Seven pairs in 14 levels of a rectangular box, with constant pairing

A grain has 14 twofold levels at ε₁, …, ε₁₄ = 0, 0.5, 2.6, 3.7, 5.1, 6.5, 7.7, 8.2, 8.4, 9.3, 9.7, 11.1, 12.1, 13. With b_i† creating a pair in level i and n_i = b_i†b_i = 0 or 1, H = Σ 2ε_i n_i − Σ G_ij b_i†b_j, where G_ij = 0.5 for all i and j. Bound the lowest energy E of 14 electrons that are all paired (3,432 states).

Bounds are rounded outwards (lower ones down, upper ones up). Gaps come from the printed numbers.

The best single filling of seven levels gives E ≤ 52.2 − 3.5 = 48.7. Second-order perturbation theory lowers that by 0.5²/1 + 0.5²/1.4 + 0.5²/3.2 + 0.5²/3.4 + … (49 terms) ≈ 1.582, to 47.118, which the bounds below show to be over E. ⟨H⟩ is linear in the positive matrix P_ij = ⟨b_i†b_j⟩ of trace 7, and a single pair's energies are ≥ −1.33, 0.62, 4.45, 6.84, …, so E ≥ 7·(−1.33) = −9.31. Yang's cap of 7·8/14 = 4 on P's eigenvalues gives E ≥ 4·(−1.33) + 3·0.62 ≥ −3.46.

Projected BCS gives E ≤ 44.660 and diagonalization gives E ≤ 44.580, a gain of 4.12 on the single filling, and gaps are shares of that. Minimizing ⟨H⟩ under more and more conditions that every state obeys (⪰ 0 marks a Gram matrix) gives lower bounds:
(1) P ⪰ 0, ⟨n_i⟩ ≤ 1 and Σ⟨n_i⟩ = 7 (105 moments, 40 ms): E ≥ 16.391, gap 684%. This optimum has |P(1,2)| = 1.00, above √((1 − ⟨n₁⟩)(1 − ⟨n₂⟩)) = √((1 − 1.00)(1 − 1.00)), which (2) forbids.
(2) Holes, ⟨b_i b_j†⟩ ⪰ 0 (105 moments, 50 ms): E ≥ 41.026, gap 86%.
(3) Positive density matrices for all 91 sets of two levels (196 moments, 0.3 s): E ≥ 41.026, no gain to these digits.
(4) ⟨n_i n_j⟩ ⪰ 0 and Σ_j ⟨n_i n_j⟩ = 7⟨n_i⟩ (196 moments, 0.3 s): E ≥ 44.396, gap 4.5%.
(5) The 28 matrices ⟨m b_i†b_j + (1 − m) b_j b_i†⟩ ⪰ 0, with m = n_k or 1 − n_k and i, j ≠ k (196 moments, 0.4 s): E ≥ 44.396, no gain to these digits.
(6) Both halves of (5) separately, with Σ_(k≠i,j) ⟨n_k b_i†b_j⟩ = 6 P_ij for i ≠ j (1,288 moments, 2 s): E ≥ 44.412, gap 4.1%.
At (5), dropping (2) gives 44.297, (3) gives 41.374 and (4) gives 43.175.

Some of the moments at some of these optima (uncertified), beside the trial states':
optimum | (1) | (2) | (4) | (6) | projected BCS | diagonalization
⟨n₁⟩ | 1.00 | 0.93 | 0.98 | 0.98 | 0.98 | 0.98
⟨n₄⟩ | 1.00 | 0.73 | 0.93 | 0.93 | 0.94 | 0.94
⟨n₅⟩ | 1.00 | 0.50 | 0.88 | 0.88 | 0.88 | 0.88
⟨n₆⟩ | 0.66 | 0.50 | 0.76 | 0.76 | 0.75 | 0.76
⟨n₇⟩ | 0.32 | 0.50 | 0.49 | 0.49 | 0.47 | 0.48
⟨n₈⟩ | 0.25 | 0.50 | 0.32 | 0.32 | 0.33 | 0.32
⟨n₉⟩ | 0.23 | 0.50 | 0.28 | 0.28 | 0.28 | 0.28
⟨n₁₀⟩ | 0.16 | 0.41 | 0.16 | 0.16 | 0.16 | 0.16
⟨n₁₁⟩ | 0.14 | 0.32 | 0.13 | 0.13 | 0.13 | 0.13
⟨n₁₄⟩ | 0.06 | 0.08 | 0.04 | 0.04 | 0.04 | 0.04
P(7,1) | 0.57 | 0.18 | 0.08 | 0.08 | 0.09 | 0.08
P(7,6) | 0.46 | 0.50 | 0.22 | 0.22 | 0.26 | 0.25
P(7,8) | 0.29 | 0.50 | 0.35 | 0.34 | 0.29 | 0.30
P(7,9) | 0.27 | 0.50 | 0.31 | 0.31 | 0.27 | 0.28
P(7,14) | 0.14 | 0.20 | 0.10 | 0.10 | 0.11 | 0.10
P's top eigenvalue | 7.00 | 4.26 | 2.12 | 2.13 | 2.10 | 2.09

So E is 44.412 to 44.580, with the lower bound from step (6), whose own certificate isn't printed. Other sectors are bounded by separate runs of step (6) and of the trial states. With levels 7 and 8 blocked by single electrons (energy 7.7 + 8.2) and six pairs in the rest, the total is 48.343 to 48.391. Breaking that pair changes the energy by 3.763 to 3.979, against 0.5 without interaction. With levels 6 and 8 blocked by single electrons (energy 6.5 + 8.2) and six pairs in the rest, the total is 49.006 to 49.073. Breaking that pair changes the energy by 4.426 to 4.661, against 1.7 without interaction.